Sturmian bounds for H₁₀⁹⁺ as a piece of the honeycomb lattice

Nuclei 1–10, each of charge 1, are fixed in the xy plane at (0,2), (2,2), (3,3), (5,1), (5,3), (6,0), (6,2), (8,0), (9,1) and (11,1), with x in units of 0.3 and y in units of 0.3√3. An electron in ℝ³, at distances r₁, …, r₁₀ from them, has H = −½Δ − 1/r₁ − … − 1/r₁₀ in atomic units. We enclose its ground energy E.

Bounds are rounded outwards (lower ones down, upper ones up), and the ratios Mv/v up for E's lower bound and down for its upper one. Gaps and percentages of −E come from the printed bounds.

The point group C₂h makes the sites within {1,10}, {2,9}, {3,8}, {4,7} and {5,6} equivalent. The table gives the distances Rᵢⱼ, the potential of the other charges Zⱼ, and ⟨H⟩ (rounded up) in each nucleus's own 1s orbital. Distances, overlaps and matrices are shown rounded, but used unrounded.
site | to 1,10 | to 2,9 | to 3,8 | to 4,7 | to 5,6 | Σ Zⱼ/Rᵢⱼ | 1s energy
1 | 3.34 | 0.6, 2.75 | 1.04, 2.62 | 1.59, 1.8 | 1.59, 2.08 | 5.97 | −5.20
2 | 0.6, 2.75 | 2.16 | 0.6, 2.08 | 1.04, 1.2 | 1.04, 1.59 | 8.03 | −6.14
3 | 1.04, 2.62 | 0.6, 2.08 | 2.16 | 1.04, 1.2 | 0.6, 1.8 | 7.97 | −6.11
4 | 1.59, 1.8 | 1.04, 1.2 | 1.04, 1.2 | 0.6 | 0.6, 1.04 | 9.07 | −6.78
5 | 1.59, 2.08 | 1.04, 1.59 | 0.6, 1.8 | 0.6, 1.04 | 1.59 | 8.18 | −6.31
Site 4 gives E ≤ −6.78, and merging all 10 units of charge gives E ≥ −50.

In the inner product of −½Δ + k²/2, k/rᵢ = Σₙ Pᵢₙ/n, where Pᵢₙ projects on the n² Sturmians of shell n about site i (hydrogen orbitals, all with exponent k). So H ≥ −k²/2 exactly when K = Σ ZᵢPᵢₙ/n is at most k (Birman–Schwinger). Past shell N, replacing 1/n by 1/(N+1) raises K and gives a lower bound on E, while replacing it by 0 gives an upper bound. As Σₙ Pᵢₙ = 1, either leaves a finite matrix.

For N = 1, K ≤ 5 + ½Σ ZᵢPᵢ₁, and that sum's nonzero eigenvalues are those of Mᵢⱼ = S(Rᵢⱼ)Zⱼ, with the overlap S(R) = (1+kR)e^(−kR). For a positive v, the top one lies between the least and greatest (Mv)ᵢ/vᵢ (Collatz–Wielandt). At k = 5.7, S(0.6) = 0.145, S(1.04) = 0.019, S(1.2) = 0.0084, S(1.59) = 0.0012 and the rest are under 0.0005. Here are M, with its columns summed over equivalent sites, and a v:
M | 1,10 | 2,9 | 3,8 | 4,7 | 5,6 | v | Mv/v
1 | 1.000 | 0.145 | 0.019 | 0.002 | 0.001 | 1 | 1.166
2 | 0.145 | 1.000 | 0.145 | 0.027 | 0.020 | 1 | 1.336
3 | 0.019 | 0.145 | 1.000 | 0.027 | 0.145 | 1 | 1.336
4 | 0.002 | 0.027 | 0.027 | 1.145 | 0.163 | 1 | 1.364
5 | 0.001 | 0.020 | 0.145 | 0.163 | 1.001 | 1 | 1.331
So K ≤ 5 + 1.364/2 ≤ 5.7, and E ≥ −16.245.
For the upper bound, K ≥ Σ ZᵢPᵢ₁. At k = 2.7, S(0.6) = 0.518, S(1.04) = 0.230, S(1.2) = 0.166, S(1.59) = 0.073, S(1.8) = 0.045, S(2.08) = 0.024, S(2.16) = 0.020, S(2.62) = 0.0069, S(2.75) = 0.0050 and S(3.34) = 0.0012. Here are M, with its columns summed over equivalent sites, and a v:
M | 1,10 | 2,9 | 3,8 | 4,7 | 5,6 | v | Mv/v
1 | 1.001 | 0.524 | 0.237 | 0.118 | 0.097 | 2 | 3.118
2 | 0.524 | 1.020 | 0.543 | 0.396 | 0.303 | 4 | 2.796
3 | 0.237 | 0.543 | 1.020 | 0.396 | 0.564 | 4 | 2.980
4 | 0.118 | 0.396 | 0.396 | 1.518 | 0.749 | 6 | 2.709
5 | 0.097 | 0.303 | 0.564 | 0.749 | 1.073 | 5 | 2.703
So K reaches 2.703 ≥ 2.7, and E ≤ −3.645.

More shells, with k tuned, give these bounds in interval arithmetic. Only functions invariant under C₂h are needed, as the ground state is positive.
N | functions | tail 10/(N+1) | lower | upper | gap/(−E) | time
1 | 5 | 5 | −16.1 | −3.7 | 139% | 20 ms
2 | 20 | 10/3 | −10.7 | −5.8 | 55% | 20 ms
3 | 50 | 5/2 | −9.43 | −7.35 | 23% | 20 ms
4 | 100 | 2 | −9.10 | −8.23 | 9.7% | 30 ms
6 | 280 | 10/7 | −8.98 | −8.85 | 1.5% | 80 ms
8 | 600 | 10/9 | −8.964 | −8.933 | 0.35% | 0.3 s
12 | 1820 | 10/13 | −8.9580 | −8.9507 | 0.082% | 4.5 s
From N = 8 to 12 the gap falls like N^−3.6. The upper bound passes site 4's −6.78 by N = 3. An uncertified Ritz calculation in 466 Gaussians gives −8.9552.

A cut only misprices the weight beyond it. Here, uncertified, are the N = 12 trial state's weights ⟨Pᵢₙ⟩ in percent, the Gaussians' ⟨1/rᵢ⟩ = −∂E/∂Zᵢ, and the same derivative of the N = 2 lower bound.
site | n=1 | 2 | 3 | 4 | 5 | 6 | 7 | n>7 | ⟨1/rᵢ⟩ | at N=2
1 | 0.9 | 5.0 | 15.1 | 25.8 | 26.5 | 15.8 | 5.9 | 5.0 | 0.629 | 1.23
2 | 8.0 | 20.5 | 30.8 | 24.7 | 10.5 | 3.1 | 1.1 | 1.3 | 0.981 | 1.49
3 | 9.5 | 22.8 | 28.3 | 22.0 | 11.2 | 3.6 | 1.2 | 1.4 | 1.02 | 1.59
4 | 35.8 | 41.5 | 18.0 | 3.1 | 0.9 | 0.3 | 0.1 | 0.3 | 1.66 | 1.99
5 | 16.1 | 32.8 | 29.8 | 14.4 | 4.4 | 1.2 | 0.5 | 0.8 | 1.23 | 1.71
So ⟨−½Δ⟩ ≈ −8.955 + 2×0.629 + 2×0.981 + 2×1.02 + 2×1.66 + 2×1.23 ≈ 2.1. Cutting only some sites from 8 shells to 2 drops the lower bound from −8.964 to −9.566 for {1,10} (6.7% of −E), −9.217 for {2,9} (2.8%), −9.216 for {3,8} (2.8%), −9.097 for {5,6} (1.5%) and −8.998 for {4,7} (0.38%).

Multiplying every length by t, at N = 8, with the nuclear repulsion U ≥ 39.22/t:
t | E | gap/(−E) | E + U at least
0.25 | [−22.909, −22.893] | 0.070% | 133
0.5 | [−14.845, −14.825] | 0.13% | 63.5
0.75 | [−11.130, −11.104] | 0.23% | 41.1
1 | [−8.964, −8.933] | 0.35% | 30.2
1.25 | [−7.537, −7.498] | 0.52% | 23.8
1.5 | [−6.523, −6.473] | 0.77% | 19.6
2 | [−5.172, −5.092] | 1.6% | 14.4
E rises with t (Lieb–Simon), so each row's lower bound holds out to the next, starting from −50 at t = 0. That keeps E + U above hydrogen's −0.5 for all t ≤ 2.